Stability against breakup of charges (+2, +1, −1, −2) of masses (2, 2, 1, 1) in a plane

Four point charges move in a continuous plane, with H = Σ pᵢ²/2mᵢ + Σᵢ<ⱼ qᵢqⱼ/rᵢⱼ and ħ = 1. Particles 1 to 4 have charges +2, +1, −1, −2 and masses 2, 2, 1, 1. E is the bottom of the spectrum, at zero total momentum. Labels such as 13 name groups of particles. Is there a bound state, and by how much?

All bounds are rounded outwards (lower ones down, upper ones up), with T and the required −V rounded up. Percentages come from the printed numbers and, except the first trial function's, are rounded down.

By the HVZ theorem the continuum starts at the lowest breakup into two fragments. A trial energy proves binding only against lower bounds on those. A fragment with no attraction counts as 0, and a pair with attraction −g/r and ν = 1/mᵢ + 1/mⱼ has −2g²/ν. Triples are bounded below by a verified local energy (Barta) or by their pairs. Upper bounds come from Gaussians or from their own breakups. Rounded outwards:
13: g = 2, ν = 1.5, energy [−5.3334, −5.3333]
14: g = 4, ν = 1.5, energy [−21.3334, −21.3333]
23: g = 1, ν = 1.5, energy [−1.3334, −1.3333]
24: g = 2, ν = 1.5, energy [−5.3334, −5.3333]
123: [−5.3412, −5.3333], not shown to be below its pair 13
124: [−21.4244, −21.3379], at least 0.021% below its pair 14
134: [−21.3772, −21.3333], not shown to be below its pair 14
234: [−5.3410, −5.3333], not shown to be below its pair 24

The breakups are:
fragments | their charges | energy
14 + 23 | 0, 0 | [−22.6668, −22.6666]
124 + 3 | +1, −1 | [−21.4244, −21.3379]
134 + 2 | −1, +1 | [−21.3772, −21.3333]
13 + 24 | +1, −1 | [−10.6668, −10.6666]
234 + 1 | −2, +2 | [−5.3410, −5.3333]
123 + 4 | +2, −2 | [−5.3412, −5.3333]
12 + 34 | +3, −3 | 0
The lowest is 14 + 23.

A first trial function is exp(−Σ aᵢⱼrᵢⱼ²), with a₁₃ = 0.019, a₁₄ = 11, a₂₃ = 0.69, a₂₄ = 0.019 and the rest zero. Its kinetic energy is Σaν ≈ (0.019 × 1.5 + 11 × 1.5 + 0.69 × 1.5 + 0.019 × 1.5) ≈ 17.59. Each ⟨1/r⟩ is √(2π/Ω), where Ω is the pair's resistance in a network of conductances aᵢⱼ: Ω₁₂ = 26.70, Ω₁₃ = 26.70, Ω₁₄ = 0.09083, Ω₂₃ = 1.430, Ω₂₄ = 26.70, Ω₃₄ = 26.70. The potential energy is 2 × 0.4851 − 2 × 0.4851 − 4 × 8.317 − 2.096 − 2 × 0.4851 + 2 × 0.4851 ≈ −35.36. The total, about −17.77, is 22% short of −22.6668.

Sums of such Gaussians, with every aᵢⱼ locally optimized as a random search adds terms, under a growing cap on their widths, give in ball arithmetic the upper bounds U. Margins are relative, and rounded down.
Gaussians | U | margin below −22.6668 | seconds
1 | −17.79 | −21.6% | 0.08
3 | −22.08 | −2.59% | 0.3
8 | −22.58 | −0.383% | 0.8
20 | −22.6605 | −0.0278% | 1.7
60 | −22.7717 | 0.462% | 4.1
200 | −22.7842 | 0.517% | 17

U first passes −22.6668 with 60 Gaussians. The system is bound, by at least 0.117. A separate splitting of H into triples gives E ≥ −23.734, so the binding energy is at most 1.07.

In the last trial state (⟨1/r⟩ is rounded so as to raise the energy, and ⟨r⟩ is uncertified):
pairs | qᵢqⱼ | ⟨1/r⟩ | ⟨r⟩ | ⟨r⟩ of the pair alone
12 | +2 | 1.5712 | 1.20 | –
13 | −2 | 1.7238 | 1.26 | 0.375
14 | −4 | 10.481 | 0.193 | 0.188
23 | −1 | 2.6940 | 0.728 | 0.750
24 | −2 | 1.8166 | 1.20 | 0.375
34 | +2 | 1.4958 | 1.28 | –
Its potential energy is thus V ≤ −45.564, and its kinetic energy is found to be T ≤ 14.144/m₁ + 1.2274/m₂ + 1.0961/m₃ + 14.003/m₄. For other masses the same state, best dilated, gives E ≤ −V²/(4T). That proves binding if it's below each breakup whose fragments don't have opposite charges, since a 1/r tail binds any that do. For example:
change | T | E ≤ | those breakups ≥ | verdict
m₁ × 0.8 | 24.553 | −21.138 | −21.026 (14 + 23) | bound
m₁ × 1.25 | 21.371 | −24.286 | −24.191 (14 + 23) | bound
m₂ × 0.8 | 22.939 | −22.626 | −22.565 (14 + 23) | bound
m₂ × 1.25 | 22.663 | −22.901 | −22.762 (14 + 23) | bound
m₃ × 0.8 | 23.059 | −22.508 | −22.477 (14 + 23) | bound
m₃ × 1.25 | 22.566 | −23.000 | −22.872 (14 + 23) | bound
m₄ × 0.8 | 26.286 | −19.745 | −19.620 (14 + 23) | bound
m₄ × 1.25 | 19.985 | −25.970 | −25.949 (14 + 23) | bound
At the original masses it's enough that −V ≥ 45.452 > √(4 × 22.785 × 22.6668). The repulsions add up to at most 6.134 and can only raise thresholds, so they could all be 1.8% stronger.